Temple and Schur bounds for Cu₄ as a centred triangle

All 4 sites are Cu²⁺ (s = 1/2). H = Σ J Sᵢ·Sⱼ over 6 bonds (model values, cm⁻¹):
J = 60 on 1–2
J = 50 on 1–3
J = 40 on 1–4
J = 20 on 2–3, 2–4, 3–4
Bound E(S), the lowest energy of total spin S, and find the ground state's spin.

Bounds are rounded outwards (lower ones down, upper ones up), and the squared elements w and the terms of Schur's sum are rounded up. Errors and differences come from the printed numbers.

With S(…) summing spins, H is H₀ = 20 S₂·S₄ + 20 S(2,4)·S₃ + 50 S₁·S(2,3,4) plus V = 10 S₁·S₂ − 10 S₁·S₄. If S(2,4) and S(2,3,4) have spins a and b, H₀ has Kambe's levels ε = −15 b(b+1) + 25 S(S+1) − 41.25. Piece by piece,
  10 S₁·S₂ ≥ −10×(1/2)×(1/2 + 1) = −7.5
  −10 S₁·S₄ ≥ −10×(1/2)×(1/2) = −2.5
So V ≥ −7.5 − 2.5 = −10.

By Weyl, a sector's nth level is at least its nth ε − 10; ρ is this bound for n = 2. Its first Kambe state has ⟨H⟩ = η ≥ E, where each bond of V adds J × projection factors × the dot product of the groups it joins. V's squared elements w to other states follow from 6j symbols, and only nonzero ones are listed. Temple gives E ≥ η − Σw/(ρ − η) if η < ρ. The Schur complement gives E ≥ L if L < ρ and Σ w/(ε − 10 − L) ≤ η − L.

S = 1, 3 multiplets: (a, b) = (1, 3/2) at ε = −47.5, (0, 1/2) at −2.5, (1, 1/2) at −2.5.
  η = −47.5 + 10×(1/3)×(−5/4) − 10×(1/3)×(−5/4) = −47.5, and ρ = −12.5.
  To (0, 1/2) at −2.5: w = (10 + 10)²×1/6 < 66.67
  Temple: E ≥ −47.5 − 66.67/35 ≥ −49.41.
  Schur: L = −49.32 works, as 66.67/36.82 ≤ 1.811 ≤ 1.82.

S = 0, 2 multiplets: (a, b) = (0, 1/2) at ε = −52.5, (1, 1/2) at −52.5.
  η = −52.5 + 0 + 0 = −52.5. The lowest ε is degenerate, so Weyl's E ≥ −62.5 stands.

Diagonalization certifies −48.942 ≤ E(1) ≤ −48.941. Errors from that upper end, relative to η − E ≈ −47.5 + 48.941 = 1.441, with Schur and Ritz keeping the lowest Kambe states exactly:
  Weyl: ≥ −57.5 (594%)
  Temple: ≥ −49.41 (33%)
  1 state: ≥ −49.32 (26%), ≤ −47.5 (100%)

For other spins Weyl gives E(2) ≥ 42.5 from (1, 3/2). So S = 0 is lowest, by between −48.942 + 52.5 = 3.558 and −48.941 + 62.5 = 13.559 cm⁻¹.